Gap of a frustration-free condensate with 4 modes

N bosons with annihilators a, b, c, d have the Hamiltonian H/N, where H = B₁†B₁ + B₂†B₂ + B₃†B₃ + 2B₄†B₄ + B₅†B₅ + 2B₆†B₆ + B₇†B₇ and
B₁ = a² − ab
B₂ = a² − bd
B₃ = a² − c²
B₄ = a² − d²
B₅ = b² − bd
B₆ = b² − cd
B₇ = b² − d²
Bound the least nonzero level Δ as N → ∞.

All bounds are rounded outwards (lower ones down, upper ones up). The percentage width comes from the printed bounds.

H is a sum of positive terms hᵢⱼ, one for each pair of particles. On monomials in the creation operators it acts by differentiation, and is an integer matrix. Two particles: H = [[10,−1,0,−1,−2,0,−4], [−2,1,0,0,0,0,0], [0,0,8,−1,0,−2,−2], [−2,0,−2,2,0,0,0], [−2,0,0,0,2,0,0], [0,0,−4,0,0,2,0], [−4,0,−2,0,0,0,6]] on a²,ab,b²,bd,c²,cd,d²; and H = 0 on any other pair. So a pair term has norm at most 13.303.

Upper bounds. A condensate φ on which every B vanishes has zero energy. Move one boson to an eigenvector of the weighted sum of ∇B∇Bᵀ/|φ|². That state is an eigenstate of H/N up to an error of order 1/√N, so each nonzero eigenvalue x is at least Δ. For example, by amplitudes a:b:c:d,
1:1:1:1 has [[17,−3,−4,−10], [−3,15,−4,−8], [−4,−4,6,2], [−10,−8,2,16]]/4, x(8x³ − 108x² + 423x − 434) = 0, so Δ ≤ 1.6066.

Lower bounds. H² sums products of pair terms that coincide (≥ 0), share one particle (T) or are disjoint (R ≥ 0). If T + tR ≥ κH for n particles and some fixed t, averaging over the n-subsets of N particles gives T + tR(n − 3)/(N − 3) ≥ κH(N − 2)/(n − 2). For large N the left side is at most H², so Δ ≥ κ/(n − 2).

Lower bounds on Δ as n grows. Knabe's version uses only the n-particle gap ε and the pair term's norm, and the other columns are κ/(n − 2):
n | largest matrix | gap ε of H ≥ | Knabe (ε − 13.303)/(n − 2) | t = 0 | t = 1 | t = 100 | seconds
3 | 20 | 0.4606 | none | fails (≈ −2.8) | fails (≈ −2.8) | fails (≈ −2.8) | 0.02
4 | 35 | 1.844 | none | fails (≈ −1.4) | fails (≈ −0.97) | 0.0179 | 0.03
5 | 56 | 3.531 | none | fails (≈ −0.72) | 0.0970 | 1.578 | 0.04
7 | 120 | 7.599 | none | 0.0123 | 1.15 | 1.596 | 0.09
10 | 286 | 14.08 | 0.0971 | 0.479 | 1.37 | 1.6008 | 0.4

So 1.6008 ≤ Δ ≤ 1.6066, a width of 0.36% of the upper bound. A worst state (uncertified) at n = 10, t = 100 has mean composition 23:23:29:25%, against 25:25:25:25% for the best condensate above.